A two-electron ZnSe quantum dot in a magnetic field

Two electrons move in a continuous plane with ħω₀ = 0.5 meV of parabolic confinement and a perpendicular field of 0.8 T. ZnSe is modelled by one band with m* = 0.16, dielectric constant 9 and |g*| = 1.1, taking 1 hartree = 27211.4 meV and μ_B = 0.057884 meV/T as exact. Is the ground state a singlet or a triplet?

Bounds on ε, on energies and on the fields at which levels change order are rounded outwards (lower ones down, upper ones up). Percentages come from the printed bounds.

In meV, ½ħω_c = 0.057884 × 0.8/0.16 = 0.289420, ħω = √(0.5² + 0.289420²) = 0.577723, and the effective hartree is 27211.4 × 0.16/9² = 53.7509. So the relative motion is p² + r²/4 + λ/r with λ = √(53.7509/0.577723) = 9.64568. If λ/r raises its lowest level of angular momentum m by ε, the energy is 0.577723(2 + m + ε) − 0.289420m, less 1.1 × 0.057884 × 0.8 = 0.050938 for the triplets of odd m. Only m ≥ 0 can win.

In the free state, Bazley gives ε ≥ min(λ/⟨r⟩, 2), and first order ε ≤ λ⟨r⟩/(2m + 1). The tangent 1/r ≥ 3/2a − r²/2a³ leaves an oscillator.
m | ⟨r⟩ | Bazley | a | tangent | first order
0 | √(π/2) | 2.000 | 2.8 | 5.1673 + 1(√0.1212 − 1), so 4.515 | 12.090
1 | (3/2)√(π/2) | 2.000 | 2.9 | 4.9891 + 2(√0.2090 − 1), so 3.903 | 6.045
2 | (15/8)√(π/2) | 2.000 | 3.1 | 4.6673 + 3(√0.3524 − 1), so 3.448 | 4.534
3 | (35/16)√(π/2) | 2.000 | 3.4 | 4.2554 + 4(√0.5092 − 1), so 3.109 | 3.778
4 | (315/128)√(π/2) | 2.000 | 3.6 | 4.0190 + 5(√0.5865 − 1), so 2.848 | 3.306

Now let f be that state times n powers of r. Rayleigh–Ritz gives upper bounds, and the inner projection λ/r ≥ λ|g⟩⟨g|r|g⟩⁻¹⟨g|, on the functions g = (free Hamiltonian − energy)f, gives lower ones.
m | at λ = 0 | simple bounds | n = 8
0 | 1.155 | [3.763, 8.141] | [4.18961, 4.18962]
1 | 1.393 | [3.647, 4.886] | [3.93490, 3.93491]
2 | 1.732 | [3.724, 4.352] | [3.92658, 3.92659]
3 | 1.969 | [3.765, 4.153] | [3.91448, 3.91449]
4 | 2.309 | [3.954, 4.219] | [4.06771, 4.06772]
The tangent at a = 3.8 puts m = 5 above 4.070 even with the Zeeman term, and rises by about 0.18 for each further m. So the ground state is the m = 3 triplet, with the m = 2 singlet 0.01209 to 0.01211 meV higher. Of the listed m, the simple bounds would leave m = 0, 1, 2, 3 and 4 open.

The first five m have these energies at other fields, where a higher m may lie lower.
B (T) | ħω | λ | m = 0 | m = 1 | m = 2 | m = 3 | m = 4
0 | √(0.25 + 0²) = 0.5000 | 10.37 | [3.759, 3.760] | [3.829, 3.830] | [4.021, 4.022] | [4.296, 4.297] | [4.627, 4.628]
0.2 | √(0.25 + 0.07236²) = 0.5052 | 10.31 | [3.788, 3.789] | [3.774, 3.775] | [3.909, 3.910] | [4.103, 4.104] | [4.378, 4.379]
0.4 | √(0.25 + 0.1447²) = 0.5205 | 10.16 | [3.874, 3.875] | [3.778, 3.779] | [3.860, 3.861] | [3.979, 3.980] | [4.207, 4.208]
1.2 | √(0.25 + 0.43413²) = 0.66217 | 9.010 | [4.642, 4.643] | [4.235, 4.236] | [4.151, 4.152] | [4.027, 4.028] | [4.128, 4.129]
1.6 | √(0.25 + 0.5788²) = 0.7649 | 8.383 | [5.177, 5.178] | [4.621, 4.622] | [4.474, 4.475] | [4.253, 4.254] | [4.317, 4.318]
2.4 | √(0.25 + 0.8683²) = 1.002 | 7.324 | [6.357, 6.358] | [5.516, 5.517] | [5.263, 5.264] | [4.876, 4.877] | [4.897, 4.898]

These selected pairs of levels provably change order:
m | n | between (T) | width/upper end | time
0 and 1 | 2 | not resolved | – | –
0 and 1 | 3 | not resolved | – | –
0 and 1 | 4 | 0.151 and 0.173 | 13% | 0.30 s
0 and 1 | 6 | 0.16730 and 0.16731 | 0.0060% | 0.22 s
1 and 3 | 8 | 0.76002 and 0.76003 | 0.0013% | 0.27 s
1 and 2 | 8 | 0.75990 and 0.75991 | 0.0013% | 0.27 s